Three protons and four neutrons in the 0f7/2 shell with a delta force: bounds on the lowest T = 1/2 level

Three protons and four neutrons occupy one j = 7/2 orbit, a finite basis of 16 states, as in the simplest model of ⁴⁷V on a ⁴⁰Ca core. In MeV,
H = −2 n₀ − 2.1 n₁ − 0.48 n₂ − 0.99 n₃ − 0.23 n₄ − 0.94 n₅ − 0.12 n₆ − 1.63 n₇,
where n_J counts the pairs of angular momentum J = 0, …, 7 (isospin 1 for even J, 0 for odd). The pair energies are those of an attractive contact force whose spin-triplet strength is 2 times its singlet strength, scaled and rounded. Bound E, the lowest of the 180 levels with isospin T = 1/2 and any total spin I.

Bounds are rounded outwards (lower ones down, upper ones up), and the certificate's collected terms down. Gaps and percentages come from the printed numbers.

⟨H⟩ depends only on the mean n_J ≥ 0, so minimizing it under any conditions that every state obeys bounds E from below. There are 7·6/2 = 21 pairs, so E ≥ 21·(−2.1) = −44.1. Written as a sum over pairs, T² fixes Y = n₀ + n₂ + n₄ + n₆ at T(T + 1)/2 + 3·7·5/8 = 27/2. These sum rules give −42.75, at n₀ = 27/2 and n₁ = 15/2.

The square of the rank-k multipole operator (k = 1, …, 7) can't be negative. Recoupled into pairs, it is G_k = 7 + 2 Σ R_k(J) n_J ≥ 0, with R_k(J) = −8(−1)^J{7/2 7/2 J; 7/2 7/2 k} (a 6j symbol). The isovector one (k ≥ 1) is G′_k = 21 + 2 (Σ_(J even) − 3 Σ_(J odd)) R_k(J) n_J ≥ 0. The SO(5) quasi-spin Casimir gives n₀ = [(7 − v)(15 − v)/4 + t(t + 1) − 3/4]/8 at seniority v and reduced isospin t. State counting allows (v, t) = (1, 1/2), (3, 3/2), (3, 1/2), (5, 3/2), (5, 1/2) and (7, 1/2), with n₀ = 21/8, 15/8, 3/2, 1, 5/8 and 0, so n₀ ≤ 21/8.

Of these 15 inequalities the minimum violates seven. Each step imposes the violated one that raises the bound most. Only the closest runners-up are named, and bounds come from the unrounded minima.
1. Imposing n₀ ≤ 21/8 gives E ≥ −26.22, at n₀ = 21/8, n₁ = 15/2 and n₂ = 87/8. In its place, G₃ (which was −29) would give −28.87, G₅ (which was −21) would give −32.42 and G₁ (which was −34) would give −33.35.
2. G₁ = 7 − (126 n₀ + 118 n₁ + 102 n₂ + 78 n₃ + 46 n₄ + 6 n₅ − 42 n₆ − 98 n₇)/63 is −29.9 there. Imposing G₁ ≥ 0 gives E ≥ −22.04, at n₀ = 21/8, n₂ = 217/24, n₆ = 11/6 and n₇ = 15/2. In its place, G′₇ (which was −29) would give −23.26, G₃ (which was −8.6) would give −24.02 and G′₂ (which was −0.029) would give −26.22.
3. G′₁ = 21 − (126 n₀ − 354 n₁ + 102 n₂ − 234 n₃ + 46 n₄ − 18 n₅ − 42 n₆ + 294 n₇)/63 is −98/3 there. Imposing G′₁ ≥ 0 gives E ≥ −21.87, at n₀ = 21/8, n₁ ≈ 2.382, n₂ = 175/32, n₆ = 173/32 and n₇ ≈ 5.118. In its place, G₇ (which was −6.7) would give −21.88.
4. G₃ = 7 − (462 n₀ + 286 n₁ + 22 n₂ − 186 n₃ − 202 n₄ + 6 n₅ + 238 n₆ − 98 n₇)/231 is −5.12 there. Imposing G₃ ≥ 0 gives E ≥ −21.45, at n₀ = 21/8, n₁ ≈ 2.38, n₂ ≈ 3.12, n₄ ≈ 3.84, n₆ ≈ 3.91 and n₇ ≈ 5.12. In its place, G′₇ (which was −0.50) would give −21.76.
5. G′₂ = 21 + (210 n₀ − 510 n₁ + 98 n₂ − 30 n₃ − 70 n₄ + 330 n₅ − 70 n₆ − 294 n₇)/105 is −1.90 there. Imposing G′₂ ≥ 0 gives E ≥ −21.22, at n₀ = 21/8, n₁ ≈ 2.254, n₂ ≈ 3.165, n₄ ≈ 3.769, n₅ ≈ 0.2648, n₆ ≈ 3.940 and n₇ = 259/52.
Now all 15 hold. For a certificate, subtract the conditions with rounded multipliers, collect terms, and give all 21 pairs the lowest coefficient:
H ≥ H − 1.202 (21/8 − n₀) − 0.2308 G₁ − 0.08388 G′₁ − 0.173 G₃ − 0.1234 G′₂ − 1.256 (Y − 27/2)
≥ 6.6212 − 1.3255 n₀ − 1.3255 n₁ − 1.3253 n₂ − 1.1199 n₃ − 1.3253 n₄ − 1.3254 n₅ − 1.3253 n₆ − 1.3255 n₇
≥ 6.6212 − 21·1.3255 ≥ −21.22.
Leaving out one group at a time, the linear program falls to −21.76 without the odd-rank G_k, to −21.61 without the G′_k and to −21.42 without seniority, and can spare the even-rank G_k.

Trial states in this sector bound E from above. The one of seniority 1, with n_J ≈ 2.63, 0.63, 2.01, 1.46, 3.63, 2.29, 5.24, 3.13, gives E ≤ −17.68. The best T = 1/2 vector in 313 determinants (10 ms), with n_J ≈ 2.33, 1.05, 2.66, 1.10, 3.60, 1.61, 4.90, 3.74, gives E ≤ −18.26. The best vector's excess of 2.96 MeV over −21.22 comes from the certificate's terms (multiplier times value in the unrounded state), led by 0.1234·11.7 for G′₂ (49%), 0.08388·5.64 for G′₁ (16%), 1.202·0.291 for (21/8 − n₀) (12%), 0.2308·1.00 for G₁ (8%) and 0.2056·1.10 for n₃ (8%).

For O of the form a†a†a† (T1) or a†a†a (T2), the three-body terms of O†O + OO† ≥ 0 cancel, which leaves 37 matrix conditions on the n_J, of size ≤ 8. Step 5 violates 20, above all T2 at rank 3/2 and isospin 1/2. That one implies −41 n₀ − 101 n₁ + 92 n₂ + 58 n₃ − 6 n₄ + 141 n₅ − 21 n₆ − 25 n₇ ≥ 0, where step 5 has −237, and this cut alone gives −20.25. With all 37, a minimum (uncertified) has n_J ≈ 2.63, 1.38, 2.95, 0.82, 3.45, 1.23, 4.48, 4.07.
conditions | E ≥ | gap | time
sum rules | −42.75 | 559% | <1 ms
linear program | −21.22 | 68% | 1 ms
+ T1 | −19.90 | 37% | 20 ms
+ T2 | −19.50 | 28% | 40 ms
Gaps to the upper bound are shares of the 4.38 MeV of binding below −13.88, the mean energy of all T = 1/2 states. So −19.50 ≤ E ≤ −18.26 MeV, with the lower bound from the T2 row, whose own certificate isn't printed.

For 7 nucleons, each isospin has its own value of Y, and so its own two lower bounds and upper bound:
T | levels | linear program | + T1, T2 | E ≤
1/2 | 180 | −21.22 | −19.50 | −18.26
3/2 | 111 | −18.49 | −17.00 | −15.75
5/2 | 21 | −13.45 | −12.79 | −11.62
7/2 | 1 | −6.30 | −6.24 | −6.02
This proves that T = 1/2 lies lowest, by at least 1.26 MeV.